Spin-1 Ising chain, with J₁, J₂, K₁, K₂, W and D

An infinite chain has spins S = 0 or ±1. The energy is the sum over i of w = J₁Sᵢ₋₁Sᵢ + J₂Sᵢ₋₂Sᵢ + K₁Sᵢ₋₁²Sᵢ² + K₂Sᵢ₋₂²Sᵢ² + WSᵢ₋₂Sᵢ₋₁Sᵢ + DSᵢ². Bound the least energy per site, E₀, over all sequences, for (J₁, J₂, K₁, K₂, W, D) = (1, 2, 2, 2, −2, −1), (7, −5, 8, 3, 7, 1) and (2, −1, 1, 1, −2, 1).

A sequence is a walk v → v′ on 9 states, the last two symbols, and w(x) is the cost of appending x. For any function u, u(v′) − u(v) telescopes, so E₀ ≥ min [w + u(v′) − u(v)] over all steps. Any cycle's mean cost is an upper bound, and the best u reaches the minimum mean cycle.

For (1, 2, 2, 2, −2, −1), no step is cheaper than appending + to −−, so E₀ ≥ −1 − 2 + 2 + 2 − 2 − 1 = −2. Let fₖ(v) = min [w + fₖ₋₁(v′)], with f₀ = 0, be the least cost of k steps from v.

v | w(+) | w(0) | w(−) | f₁ | f₂ | f₃ | f₄ | f₅ | f₆
++ | 4 | 0 | 2 | 0 | −1 | −1 | −2 | −2 | −3
+0 | 3 | 0 | −1 | −1 | −1 | −2 | −2 | −3 | −4
+− | 6 | 0 | 0 | 0 | −2 | −2 | −3 | −3 | −4
0+ | 2 | 0 | 0 | 0 | −1 | −2 | −2 | −3 | −3
00 | −1 | 0 | −1 | −1 | −1 | −2 | −3 | −3 | −4
0− | 0 | 0 | 2 | 0 | −1 | −1 | −2 | −3 | −3
−+ | 4 | 0 | 2 | 0 | −1 | −1 | −2 | −2 | −3
−0 | −1 | 0 | 3 | −1 | −1 | −2 | −3 | −3 | −4
−− | −2 | 0 | 8 | −2 | −2 | −3 | −3 | −4 | −4

Cutting the walk into free pieces of k steps gives E₀ ≥ min fₖ/k = −2, −1, −1, −3/4, −4/5, −2/3. Karp's algorithm finds the cycle (+0−0+−−), which gives E₀ ≤ −4/7, leaving gaps of 17%, 5.0%, 5.0%, 2.1%, 2.7%, 1.1%. Gaps are relative to the full range of the energy per site, from the minimum to the maximum mean cycle, 60/7. Take u = min [fₖ + (4/7)k] over k = 0 to 6. Then no excess Δ = w + u(v′) − u(v) + 4/7 is negative:

v | u | Δ(+) | Δ(0) | Δ(−)
++ | 0 | 32/7 | 0 | 12/7
+0 | −4/7 | 27/7 | 3/7 | 0
+− | −6/7 | 52/7 | 5/7 | 0
0+ | −2/7 | 20/7 | 2/7 | 0
00 | −5/7 | 0 | 4/7 | 1/7
0− | −1/7 | 5/7 | 0 | 9/7
−+ | 0 | 32/7 | 0 | 12/7
−0 | −5/7 | 0 | 4/7 | 29/7
−− | −10/7 | 0 | 9/7 | 60/7

Δ vanishes along −− → −+ → +0 → 0− → −0 → 0+ → +− → −−, which repeats (+0−0+−−), so E₀ = (3K₁ + 4K₂ + 2W + 5D − J₁ − 4J₂)/7 = −4/7. No other cycle ties. A cheapest fault, …(+0−0+−−) +0−0+0−0+−− (+0−0+−−)…, pays 2/7 on 0+ → +0. Now vary W alone. As E₀ is concave, certificates at the crossings and limits (not shown) prove the whole table.

a ground state | E₀ | range
(+−−) | 2 + W | W ≤ −14/5
(+0−0+−−) | 2W/7 | −14/5 ≤ W ≤ −7/4
(+0−0) | −1/2 | −7/4 ≤ W ≤ 7/4
(++−0+0−) | −2W/7 | 7/4 ≤ W ≤ 14/5
(++−) | 2 − W | W ≥ 14/5

For (7, −5, 8, 3, 7, 1), no step is cheaper than appending + to +−, so E₀ ≥ −7 − 5 + 8 + 3 − 7 + 1 = −7.

v | w(+) | w(0) | w(−) | f₁ | f₂ | f₃ | f₄
++ | 21 | 0 | 3 | 0 | −4 | −4 | −6
+0 | −1 | 0 | 9 | −1 | −1 | −6 | −6
+− | −7 | 0 | 31 | −7 | −7 | −8 | −8
0+ | 16 | 0 | 2 | 0 | −5 | −5 | −6
00 | 1 | 0 | 1 | 0 | 0 | −4 | −4
0− | 2 | 0 | 16 | 0 | −1 | −1 | −2
−+ | 17 | 0 | 7 | 0 | −1 | −1 | −6
−0 | 9 | 0 | −1 | −1 | −1 | −2 | −4
−− | 17 | 0 | 7 | 0 | −1 | −1 | −2

So E₀ ≥ min fₖ/k = −7, −7/2, −8/3, −2. Karp's algorithm finds the cycle (+0+−), which gives E₀ ≤ −3/2, leaving gaps of 24%, 8.9%, 5.2%, 2.2%. Gaps are relative to the full range, 45/2. Take u = min [fₖ + (3/2)k] over k = 0 to 4. Then no excess Δ = w + u(v′) − u(v) + 3/2 is negative:

v | u | Δ(+) | Δ(0) | Δ(−)
++ | −1 | 45/2 | 1 | 0
+0 | −3/2 | 0 | 3 | 12
+− | −11/2 | 0 | 7 | 38
0+ | −2 | 37/2 | 2 | 0
00 | 0 | 1/2 | 3/2 | 5/2
0− | 0 | 7/2 | 3/2 | 35/2
−+ | 0 | 35/2 | 0 | 3
−0 | 0 | 17/2 | 3/2 | 1/2
−− | 0 | 37/2 | 3/2 | 17/2

Δ vanishes along +− → −+ → +0 → 0+ → +−, which repeats (+0+−), so E₀ = (2J₂ + 2K₁ + 2K₂ + 3D − 2J₁ − W)/4 = −3/2. No other cycle ties. A cheapest fault, …(+0+−) +0+0+− (+0+−)…, pays 2 on 0+ → +0. Now vary J₂ alone.

a ground state | E₀ | range
(+−) | 5 + J₂ | J₂ ≤ −8
(+0+−) | (2 + J₂)/2 | −8 ≤ J₂ ≤ −8/3
(+00+−) | (1 + J₂)/5 | −8/3 ≤ J₂ ≤ −1
(0) | 0 | −1 ≤ J₂ ≤ 4
(+0−0) | (4 − J₂)/2 | 4 ≤ J₂ ≤ 12
(++−0+0−) | (20 − 4J₂)/7 | 12 ≤ J₂ ≤ 64/3
(++−−) | 12 − J₂ | J₂ ≥ 64/3

For (2, −1, 1, 1, −2, 1), no step is cheaper than appending − to −+, so E₀ ≥ −2 − 1 + 1 + 1 − 2 + 1 = −2.

v | w(+) | w(0) | w(−) | f₁ | f₂ | f₃ | f₄
++ | 2 | 0 | 4 | 0 | 0 | 0 | 0
+0 | 1 | 0 | 3 | 0 | 0 | 0 | −1
+− | 2 | 0 | 4 | 0 | 0 | 0 | −1
0+ | 4 | 0 | 0 | 0 | 0 | 0 | 0
00 | 1 | 0 | 1 | 0 | 0 | −1 | −1
0− | 0 | 0 | 4 | 0 | −2 | −2 | −2
−+ | 8 | 0 | −2 | −2 | −2 | −2 | −2
−0 | 3 | 0 | 1 | 0 | 0 | −1 | −1
−− | 0 | 0 | 6 | 0 | −2 | −2 | −2

So E₀ ≥ min fₖ/k = −2, −1, −2/3, −1/2. Karp's algorithm finds the cycle (+−0−), which gives E₀ ≤ −1/4, leaving gaps of 28%, 12%, 6.7%, 4.0%. Gaps are relative to the full range, 25/4. Take u = min [fₖ + (1/4)k] over k = 0 to 4. Then no excess Δ = w + u(v′) − u(v) + 1/4 is negative:

v | u | Δ(+) | Δ(0) | Δ(−)
++ | 0 | 9/4 | 1/4 | 17/4
+0 | 0 | 5/4 | 0 | 7/4
+− | 0 | 1/2 | 0 | 11/4
0+ | 0 | 17/4 | 1/4 | 1/4
00 | −1/4 | 3/2 | 1/4 | 0
0− | −3/2 | 0 | 3/2 | 17/4
−+ | −7/4 | 10 | 2 | 0
−0 | −1/4 | 7/2 | 1/4 | 0
−− | −3/2 | 0 | 3/2 | 25/4

Δ vanishes along 0− → −+ → +− → −0 → 0−, which repeats (+−0−), so E₀ = (2J₂ + 2K₁ + 2K₂ + W + 3D − 2J₁)/4 = −1/4. No other cycle ties. A cheapest fault, …(+−0−) +−00− (+−0−)…, pays 1/4 on −0 → 00. Now vary W alone.

a ground state | E₀ | range
(+−−) | (8 + 3W)/3 | W ≤ −29/9
(+−0−) | (1 + W)/4 | −29/9 ≤ W ≤ −1
(0) | 0 | −1 ≤ W ≤ 1
(+0+−) | (1 − W)/4 | 1 ≤ W ≤ 29/9
(++−) | (8 − 3W)/3 | W ≥ 29/9